The best shape of cluster for the two-orbital Kanamori model on the triangular lattice at n = 13/5

Spin-½ electrons move on an infinite two-dimensional lattice. Each site i also has a second orbital, labelled i′. The bond vectors, in the lattice basis, are (1,0), (0,1), (1,1). Each site has six bonds.

  H = Σ_bonds [−t T_ij − t′ T_i′j′] + Σ_sites [U d_i + U₂ d_i′ + U′ n_i n_i′ − J_H(2 S_i·S_i′ + (1/2) n_i n_i′ − P_ii′)],

with T_ij = Σ_σ (c†_iσ c_jσ + h.c.), n_i = n_i↑ + n_i↓, d_i = n_i↑ n_i↓, S_i the spin at i and P_ij = c†_i↑ c†_i↓ c_j↓ c_j↑ + h.c. Here t = 1, t′ = 0.5, U = 6, U₂ = 6, U′ = 3 and J_H = 1.5. There are n = 13/5 electrons per site, and e is the ground-state energy per site.

Which of these clusters of four sites gives the highest lower bound on e? Sites are named by position, so 10 is the site at (1,0).
  (a) 00 01 10 12
  (b) 01 10 11 22
  (c) 00 01 02 11
  (d) 00 01 10 11

Bounds are rounded outwards (lower ones down, upper ones up). Gaps come from the printed numbers.

Averaging a ground state over the lattice's symmetries keeps its energy and gives equivalent terms equal means. So if a cluster operator h has the same total coefficient, for each type of term, as one cell of H − μ Σ (n_i + n_i′), then e − 2.6μ = ⟨h⟩, which is at least the lowest level λ of h over all sectors of particle number and Sᶻ. Each bound has its own best μ, and a cluster's means refer to a mixture of the lowest states of h with the right density. A cell has three bonds, so with the sites numbered as listed, equal weights are:
cluster | bonds | shape | weight of a bond | of a site
(a) | 12 13 24 | path | 1 | 1/4
(b) | 13 23 34 | star | 1 | 1/4
(c) | 12 14 23 24 | triangle, one dangling site | 3/4 | 1/4
(d) | 12 13 14 24 34 | two triangles | 3/5 | 1/4

Upper bounds come from trial states. Uncorrelated sites, filled at random so as to minimize just the on-site terms, have energy 6.9. A Hartree–Fock state (local spins up to 0.37 per orbital, a net spin of 0.70 per site) gives e ≤ 5.5515. Separate strips holding 11/15 of the bonds, in matrix-product states of bond dimension 50, give e ≤ 5.7832. A gap is the distance from a lower bound to 5.5515, relative to the energy 6.9 − 5.5515 = 1.3485 gained over the uncorrelated sites.

Each bound is at its best μ. N lists the particle numbers in one optimal mixture, with uncertified probabilities.
cluster | equal weights | optimized weights | gap | N | seconds
(a) | 2.6403 | 2.7980 | 204% | 10 (0.60), 11 (0.40) | 11
(b) | 2.9915 | 3.2623 | 170% | 10 (0.60), 11 (0.40) | 11
(c) | 3.7450 | 4.1802 | 102% | 10 (0.60), 11 (0.40) | 12
(d) | 4.3300 | 4.4734 | 80% | 10 (0.60), 11 (0.40) | 6

Cluster (d) is best either way. Here a cluster with more bonds always gives the better optimized bound. Reweighting helps (c) most, by 0.4352.

The weights of (a), at μ = 9.28, round to
  h = −1.36 T_12 − 1.64(T_13 + T_24)/2 − 0.64 T_1′2′ − 0.86(T_1′3′ + T_2′4′)/2 + 1.2(P_11′ + P_22′)/2 + 0.3(P_33′ + P_44′)/2 − 2.6(S_1·S_1′ + S_2·S_2′)/2 − 0.4(S_3·S_3′ + S_4·S_4′)/2 + 5.2(d_1 + d_2)/2 + 0.8(d_3 + d_4)/2 + 4.57(d_1′ + d_2′)/2 + 1.43(d_3′ + d_4′)/2 + 1.87(n_1 n_1′ + n_2 n_2′)/2 + 0.38(n_3 n_3′ + n_4 n_4′)/2 − 7.69(n_1 + n_2)/2 − 1.59(n_3 + n_4)/2 − 7.3(n_1′ + n_2′)/2 − 1.98(n_3′ + n_4′)/2.
With 0, 1, 2, … electrons the lowest levels are about 0.00, −5.35, −9.79, −13.36, −16.28, −17.59, −18.81, −19.90, −20.91, −21.23, −21.332, −21.329, −21.19, −20.73, −19.96, −18.40, −16.12. The proved minimum gives e ≥ −21.3325 + 9.28 × 2.6 = 2.7955. A separate certificate, not shown, has less rounded coefficients, and its own minimum over all particle numbers gives 2.7980.

The weights of (c), at μ = 9.24, round to
  h = −1.9(T_12 + T_24)/2 − 0.92 T_14 − 0.18 T_23 − 0.84(T_1′2′ + T_2′4′)/2 − 0.4 T_1′4′ − 0.26 T_2′3′ + 0.6(P_11′ + P_44′)/2 + 0.74 P_22′ + 0.16 P_33′ − 0.81(S_1·S_1′ + S_4·S_4′)/2 − 1.9 S_2·S_2′ − 0.29 S_3·S_3′ + 3.34(d_1 + d_4)/2 + 2.7 d_2 − 0.04 d_3 + 1.31(d_1′ + d_4′)/2 + 3.28 d_2′ + 1.41 d_3′ + 1.17(n_1 n_1′ + n_4 n_4′)/2 + 0.96 n_2 n_2′ + 0.12 n_3 n_3′ − 4.9(n_1 + n_4)/2 − 4.13 n_2 − 0.21 n_3 − 2.9(n_1′ + n_4′)/2 − 4.71 n_2′ − 1.63 n_3′.
The levels are about 0.00, −5.15, −9.72, −13.64, −15.78, −17.35, −18.51, −19.40, −19.64, −19.843, −19.852, −19.846, −19.807, −19.35, −18.70, −17.39, −15.96. The proved minimum gives e ≥ −19.8517 + 9.24 × 2.6 = 4.1723. A separate certificate with less rounded coefficients gives 4.1802.

For (d), at μ = 9.41, h is the sum over rows of the coefficient times the average of the operators.
operators | equal share | mean at equal shares (uncertified) | optimized coefficient, rounded
T_ij, total −3:
  T_12, T_13, T_24, T_34 | 4/5 | 0.83 | −1.9
  T_14 | 1/5 | 0.39 | −1.1
T_i′j′, total −1.5:
  T_1′2′, T_1′3′, T_2′4′, T_3′4′ | 4/5 | 0.60 | −1.08
  T_1′4′ | 1/5 | 0.55 | −0.42
d_i, total 6:
  d_1, d_4 | 1/2 | 0.25 | 4.26
  d_2, d_3 | 1/2 | 0.35 | 1.74
d_i′, total 6:
  d_1′, d_4′ | 1/2 | 0.29 | 3.33
  d_2′, d_3′ | 1/2 | 0.43 | 2.67
n_i n_i′, total 2.25:
  n_1 n_1′, n_4 n_4′ | 1/2 | 1.50 | 1.38
  n_2 n_2′, n_3 n_3′ | 1/2 | 1.82 | 0.87
S_i·S_i′, total −3:
  S_1·S_1′, S_4·S_4′ | 1/2 | 0.10 | −1.49
  S_2·S_2′, S_3·S_3′ | 1/2 | 0.06 | −1.51
P_ii′, total 1.5:
  P_11′, P_44′ | 1/2 | −0.01 | 0.89
  P_22′, P_33′ | 1/2 | −0.01 | 0.61
n_i, total −9.41:
  n_1, n_4 | 1/2 | 1.19 | −6.03
  n_2, n_3 | 1/2 | 1.31 | −3.38
n_i′, total −9.41:
  n_1′, n_4′ | 1/2 | 1.28 | −5.38
  n_2′, n_3′ | 1/2 | 1.42 | −4.03
The levels are about 0.00, −4.44, −8.25, −11.14, −13.72, −15.55, −17.01, −18.34, −19.34, −19.92, −19.992, −19.995, −19.87, −19.53, −19.07, −18.24, −16.64. The proved minimum gives e ≥ −19.9951 + 9.41 × 2.6 = 4.4709. A separate certificate with less rounded coefficients gives 4.4734. Equal weights let ⟨T_12⟩ exceed ⟨T_14⟩ by 0.44, and the optimum brings both to about 0.69.

The gap 1.0781 of (d) splits among the terms of H by the difference of their uncertified means:
term | coefficient per site | mean in the bound | in the best trial state | part of the gap
T_ij | −3 | 0.6904 | 0.3377 | 1.058
T_i′j′ | −1.5 | 0.5490 | 0.3124 | 0.355
d_i | 6 | 0.2882 | 0.3361 | 0.287
d_i′ | 6 | 0.3699 | 0.2639 | −0.636
n_i n_i′ | 2.25 | 1.6444 | 1.6887 | 0.100
S_i·S_i′ | −3 | 0.0871 | 0.1222 | −0.105
P_ii′ | 1.5 | −0.0129 | 0.0000 | 0.019

Two shapes can share H, each adding its own λ. Pairing (d) with (c) gains nothing at this precision. No other pair was tried.

Result: 4.4734 ≤ e ≤ 5.5515, a gap of 80%. The lower bound comes from the separate certificate for cluster (d).

With U, U₂, U′ and J_H tripled, the optimized bounds become (a) 17.8703, (b) 18.0998, (c) 18.4460 and (d) 18.7116, so the lead is unchanged.